Classical Heisenberg spins on the chain, with J₁, J₂, J₃ and J₆

The infinite chain has a site at every integer x, and R is the distance between two sites. Each site has a classical unit vector S in three dimensions, and H = Σ J Sᵢ·Sⱼ, counting each pair once, with couplings labelled by symmetry class.

class | R² | example | pairs per site
1 | 1 | 0 to 1 | 1
2 | 4 | 0 to 2 | 1
3 | 9 | 0 to 3 | 1
6 | 36 | −4 to 2 | 1

Bound the ground-state energy per site, E₀, for (J₁, J₂, J₃, J₆) = (−10, 1, 2, −5), (3, −1, 2, 1), (−20, 17, 9, −22) and (−8, 1, 1, −1).

Decimal bounds are rounded outwards (lower ones down, upper ones up). The field that saturates the spins is rounded up, and gaps come from the printed bounds.

The Luttinger–Tisza method relaxes |S| = 1 on every site to ⟨|S|²⟩ = 1 on average. The energy is then a quadratic form in Fourier modes, so E₀ ≥ min λ(k), where λ is Λ = ½ Σ J e^(ik·r), summed over the separations r. Here k·r = ux.
Λ = J₁ cos u + J₂ cos 2u + J₃ cos 3u + J₆ cos 6u

Symmetric points of the zone give:
k₁ = 0°: J₁ + J₂ + J₃ + J₆
k₂ = 180°: J₂ + J₆ − J₁ − J₃

For (−10, 1, 2, −5), in terms of each class's mean C = ⟨Sᵢ·Sⱼ⟩, the energy per site is E = −10C₁ + C₂ + 2C₃ − 5C₆ ≥ −18. A squared sum of the spins a, b, c, … of a cluster is never negative, and averaging it over the cluster's symmetry images constrains these means. Brackets give the classes of its pairs. Elaborate squares can do better than simple ones, but are listed only where they match the best bound from λ.
On the straight row a at 0, b at 1, c at 2 [ab, bc in class 1; ac in 2], ⟨|2b − a − c|²⟩ = 6 − 8C₁ + 2C₂, so L₁ = 3 − 4C₁ + C₂ ≥ 0.
On the sites of L₁, L₂ = ⟨|a − b + c|²⟩ = 3 − 4C₁ + 2C₂ ≥ 0.
On the straight row a at 0, b at 1, c at 3 [ab in 1; bc in 2; ac in 3], L₃ = ⟨|a − b + c|²⟩ = 3 − 2C₁ − 2C₂ + 2C₃ ≥ 0. So E + 14 = L₁ + L₂ + L₃ + 5(1 − C₆) ≥ 0.
In floating point, λ = −12, 4 at the symmetric points. Along k = q, with t = cos q, λ = −160t⁶ + 240t⁴ + 8t³ − 88t² − 16t + 4, which is least at t = 0.5292. The least found is −12.6174, at k = 58.1°. A grid of N steps along each reciprocal period misses at most B(2π/N)²/8, where B sums bounds on Λ's second derivatives in those phases. With B = 212, the grids N = 8, 64, 4096 (refined only where needed, in interval arithmetic) have the least λ = −12, −12.5194, −12.6174, and so prove E₀ ≥ −28.4, −12.78, −12.6175.
Coplanar spins at azimuth k·r on the site at r, with k = 58.1°, all at polar angle 90° (as whenever none is given), have C = (0.52844, −0.44151, −0.99506, 0.98027) and E ≤ −12.6173. So −12.6175 ≤ E₀ ≤ −12.6173. Relative to the size of the upper bound, the gaps were 43% (bonds), 11% (squares) and 0.0016% (Luttinger–Tisza, all from the grid and rounding). The lower bound used only ⟨|S|²⟩ = 1, so it holds for every mode. The uniform mode has eigenvalue −12, so at magnetization M, E ≥ −12.6175 + 0.6175M², and a field h ≥ 1.24, which adds −hM, saturates the spins.

For (3, −1, 2, 1), E = 3C₁ − C₂ + 2C₃ + C₆ ≥ −7.
On the sites of L₁, ⟨|a + 2b + c|²⟩ = 6 + 8C₁ + 2C₂, so L₄ = 3 + 4C₁ + C₂ ≥ 0.
On the straight row a at −1, b at 0, c at 1, d at 2 [ab, bc, cd in 1; ac, bd in 2; ad in 3], ⟨|a + b − c − d|²⟩ = 4 + 2C₁ − 4C₂ − 2C₃, so L₅ = 2 + C₁ − 2C₂ − C₃ ≥ 0.
On the straight row −3, 0, 3 [ab, bc in 3; ac in 6], ⟨|a + 2b + c|²⟩ = 6 + 8C₃ + 2C₆, so L₆ = 3 + 4C₃ + C₆ ≥ 0.
On the sites of L₆, L₇ = ⟨|a + b + c|²⟩ = 3 + 4C₃ + 2C₆ ≥ 0. So E + 191/36 = (5/9)L₄ + (7/9)L₅ + (7/18)L₆ + (11/36)L₇ ≥ 0.
Here λ = 5, −5 at the symmetric points. Along k = q, with t = cos q, λ = 32t⁶ − 48t⁴ + 8t³ + 16t² − 3t, which is least at t = −0.9662. The least found is −5.1780, at k = 165.1°. With B = 61, the grids N = 8, 64, 8192 have the least λ = −5, −5.1662, −5.1780, and so prove E₀ ≥ −9.8, −5.240, −5.1781.
Coplanar spins with k = 165.1° have C = (−0.96638, 0.86777, −0.71080, 0.01047) and E ≤ −5.1780. So −5.1781 ≤ E₀ ≤ −5.1780. The gaps were 35% (bonds), 2.5% (squares) and 0.0019% (Luttinger–Tisza, all from the grid and rounding).

For (−20, 17, 9, −22), E = −20C₁ + 17C₂ + 9C₃ − 22C₆ ≥ −68.
On the sites of L₃, ⟨|a + b + 2c|²⟩ = 6 + 2C₁ + 4C₂ + 4C₃, so L₈ = 3 + C₁ + 2C₂ + 2C₃ ≥ 0. So E + 509/10 = (57/10)L₂ + (14/5)L₈ + (17/5)(1 + C₃) + 22(1 − C₆) ≥ 0.
Here λ = −16, 6 at the symmetric points. Along k = q, with t = cos q, λ = −704t⁶ + 1056t⁴ + 36t³ − 362t² − 47t + 5, which is least at t = 0.4885. The least found is −49.5802, at k = 60.8°. With B = 961, the grids N = 8, 64, 8192 have the least λ = −20.5061, −49.4066, −49.5801, and so prove E₀ ≥ −94.7, −50.57, −49.5802.
Coplanar spins with k = 60.8° have C = (0.487860, −0.523986, −0.999123, 0.996493) and E ≤ −49.5799. So −49.5802 ≤ E₀ ≤ −49.5799. The gaps were 37% (bonds), 2.7% (squares) and 0.00061% (Luttinger–Tisza, all from the grid and rounding).

For (−8, 1, 1, −1), E = −8C₁ + C₂ + C₃ − C₆ ≥ −11.
On the sites of L₅, ⟨|2b + d − a − 2c|²⟩ = 10 − 16C₁ + 8C₂ − 2C₃, so L₉ = 5 − 8C₁ + 4C₂ − C₃ ≥ 0.
On the straight row a at −4, b at −3, c at 1, d at 2 [ab, cd in 1; bc in a further class 4, with R² = 16; ac, bd in a further class 5, with R² = 25; ad in 6], ⟨|2a − b + c − 2d|²⟩ = 10 − 8C₁ − 8C₆ − 2C₄ + 8C₅, so 5 − 4C₁ − 4C₆ − C₄ + 4C₅ ≥ 0. On the straight row a at −2, b at −1, c at 0, d at 1, e at 2, f at 3 [ab, bc, cd, de, ef in 1; ac, bd, ce, df in 2; ad, be, cf in 3; ae, bf in 4; af in 5], ⟨|a − 2b + c + d − 2e + f|²⟩ = 12 − 14C₁ − 4C₂ + 12C₃ − 8C₄ + 2C₅, so 6 − 7C₁ − 2C₂ + 6C₃ − 4C₄ + C₅ ≥ 0. On the straight row a at −2, b at −1, c at 0, d at 2, e at 3, f at 4 [ab, bc, de, ef in 1; ac, cd, df in 2; bd, ce in 3; ad, be, cf in 4; ae, bf in 5; af in 6], ⟨|a + b − 2c + 2d − e − f|²⟩ = 12 − 4C₁ − 16C₂ + 8C₃ − 2C₆ + 6C₄ − 4C₅, so 6 − 2C₁ − 8C₂ + 4C₃ − C₆ + 3C₄ − 2C₅ ≥ 0. Adding these three with weights 1, 2 and 3 cancels C₄ and C₅ and leaves L₁₀ = 35 − 24C₁ − 28C₂ + 24C₃ − 7C₆ ≥ 0. So E + 7 = (13/17)L₉ + (5/68)L₁₀ + (2/17)(1 − C₁) + (33/68)(1 − C₆) ≥ 0.
Here λ = −7, 7 at the symmetric points. The least found is −7, at k₁.
Collinear spins with k = 0° have C = (1, 1, 1, 1) and E = −7. So E₀ = −7. The gaps were 57% (bonds) and 0 (squares).